Three lower bounds compared for a particle on the 4-sphere

(a) A particle on the unit 4-sphere has H = −∇² + V with V = −2 cos²θ (ħ²/2m = 1), where θ is the angle from a pole. E₀ is its lowest energy. Bound E₀ by a solvable potential, by a factorization and by Temple's inequality.
(b) As in (a), with V = −4 cos²θ.

Bounds are rounded outwards (lower ones down, upper ones up), and energy variances are rounded up. Gaps, percentages and ratios of misses come from the rounded numbers as printed.

(a) The ground state has no node, so work among functions of θ alone. Here ∇²ψ = ψ″ + 3ψ′ cot θ, with weight sin³θ. With c = cos θ ∈ [−1, 1], V = −2c².

Without V, level n is n(n + 3). Since
  V + 2 = 2 − 2c² = 2(1 − c²) ≥ 0
min–max gives E₀ ≥ −2.

For real W(θ), integrating ‖ψ′ + Wψ‖² by parts gives H = A†A + U, with A = d/dθ + W and U = V + div W − W², where div W = W′ + 3W cot θ. As A†A ≥ 0, E₀ ≥ inf U, and a number lies under U if the difference can be written with no negative term. With W = (bc³ + ac) sin θ, U = b²c⁸ + (2ab − b²)c⁶ + (a² − 2ab + 7b)c⁴ + (−a² + 5a − 3b − 2)c² − a, and inf U is largest near a = 0.419 and b = −0.0242. For W = (21c/50 − c³/40) sin θ,
  div W = −7c⁴/40 + 87c²/40 − 21/50 and W² = −c⁸/1600 + 173c⁶/8000 − 987c⁴/5000 + 441c²/2500
  U = c⁸/1600 − 173c⁶/8000 + 14c⁴/625 − 7c²/5000 − 21/50
  U + 841/2000 = (49/50000)(c² − 5/7)² + c⁴(1 − c²)(21/1000 − c²/1600) + 21c⁴/50000 ≥ 0
so E₀ ≥ −841/2000 = −0.4205.

Let E₁ be the next level in this sector. Without V, level n is n(n + 3). Since
  V + 2 = 2 − 2c² = 2(1 − c²) ≥ 0
min–max gives E₁ ≥ 4 − 2 = 2. If E₁ ≥ ρ, then (H − E₀)(H − ρ) ≥ 0, so a state of mean energy η < ρ and variance σ² gives Temple's bounds η − σ²/(ρ − η) ≤ E₀ ≤ η.

For ψ = 1 + 7c²/32, Hψ = −7c⁴/16 + 3c²/16 − 7/16. Averaging over the normalized measure, ⟨cⁿ⁺²⟩/⟨cⁿ⟩ = (n + 1)/(n + 5) and odd moments vanish, so ⟨c²⟩ = 1/5, ⟨c⁴⟩ = 3/35, ⟨c⁶⟩ = 1/21 and ⟨c⁸⟩ = 1/33. Then
  ‖ψ‖² = ⟨49c⁴/1024 + 7c²/16 + 1⟩ = 21/5120 + 7/80 + 1 = 5589/5120
  (ψ, Hψ) = ⟨−49c⁶/512 − 203c⁴/512 + 47c²/512 − 7/16⟩ = −7/1536 − 87/2560 + 47/2560 − 7/16 = −703/1536
  ‖Hψ‖² = ⟨49c⁸/256 − 21c⁶/128 + 107c⁴/256 − 21c²/128 + 49/256⟩ = 49/8448 − 1/128 + 321/8960 − 21/640 + 49/256 = 56891/295680
so η = (−703/1536)/(5589/5120) = −7030/16767 and σ² = (56891/295680)/(5589/5120) − (7030/16767)² < 0.00047. Thus E₀ ≥ −7030/16767 − 0.00047/(2 + 7030/16767) > −0.419471.

So −0.419471 ≤ E₀ ≤ −0.419275, a gap of 0.012% of the zero-point energy (1.58). Numerically (uncertified) E₀ ≈ −0.4192937. On the same scale the lower bounds −2.000000, −0.420500 and −0.419471 miss it by 100%, 0.076% and 0.011%, and the upper by 0.0012%. Here Temple's inequality comes 0.0012063/0.0001773 ≈ 6.8 times closer than the factorization.

(b) With c = cos θ ∈ [−1, 1], V = −4c².

Without V, level n is n(n + 3). Since
  V + 4 = 4 − 4c² = 4(1 − c²) ≥ 0
min–max gives E₀ ≥ −4.

With W = ac sin θ, U = a²c⁴ + (−a² + 5a − 4)c² − a, and inf U is largest near a = 0.870. For W = (7c/8) sin θ,
  div W = 35c²/8 − 7/8 and W² = 49c²/64 − 49c⁴/64
  U = 49c⁴/64 − 25c²/64 − 7/8
  U + 37/40 = 49c⁴/64 − 25c²/64 + 1/20 = (49/64)(c² − 25/98)² + 11/62720 ≥ 0
so E₀ ≥ −37/40 = −0.925.

Without V, level n is n(n + 3). Since
  V + 4 = 4 − 4c² = 4(1 − c²) ≥ 0
min–max gives E₁ ≥ 4 − 4 = 0.

For ψ = 1 + c²/2, (H + 1)ψ = 3c²/2 − 2c⁴. Averaging over the normalized measure, ⟨cⁿ⁺²⟩/⟨cⁿ⟩ = (n + 1)/(n + 5) and odd moments vanish, so ⟨c²⟩ = 1/5, ⟨c⁴⟩ = 3/35, ⟨c⁶⟩ = 1/21 and ⟨c⁸⟩ = 1/33. Then
  ‖ψ‖² = ⟨c⁴/4 + c² + 1⟩ = 3/140 + 1/5 + 1 = 171/140
  (ψ, (H + 1)ψ) = ⟨−c⁶ − 5c⁴/4 + 3c²/2⟩ = −1/21 − 3/28 + 3/10 = 61/420
  ‖(H + 1)ψ‖² = ⟨4c⁸ − 6c⁶ + 9c⁴/4⟩ = 4/33 − 2/7 + 27/140 = 131/4620
so η = −1 + (61/420)/(171/140) = −452/513 and σ² = (131/4620)/(171/140) − (61/513)² < 0.00908. Thus E₀ ≥ −452/513 − 0.00908/(452/513) > −0.89140.

So −0.89140 ≤ E₀ ≤ −0.88109, a gap of 0.33% of the zero-point energy (3.12). Numerically (uncertified) E₀ ≈ −0.881447. On the same scale the lower bounds −4.00000, −0.92500 and −0.89140 miss it by 100%, 1.4% and 0.32%, and the upper by 0.011%. Here Temple's inequality comes 0.043553/0.009953 ≈ 4.4 times closer than the factorization.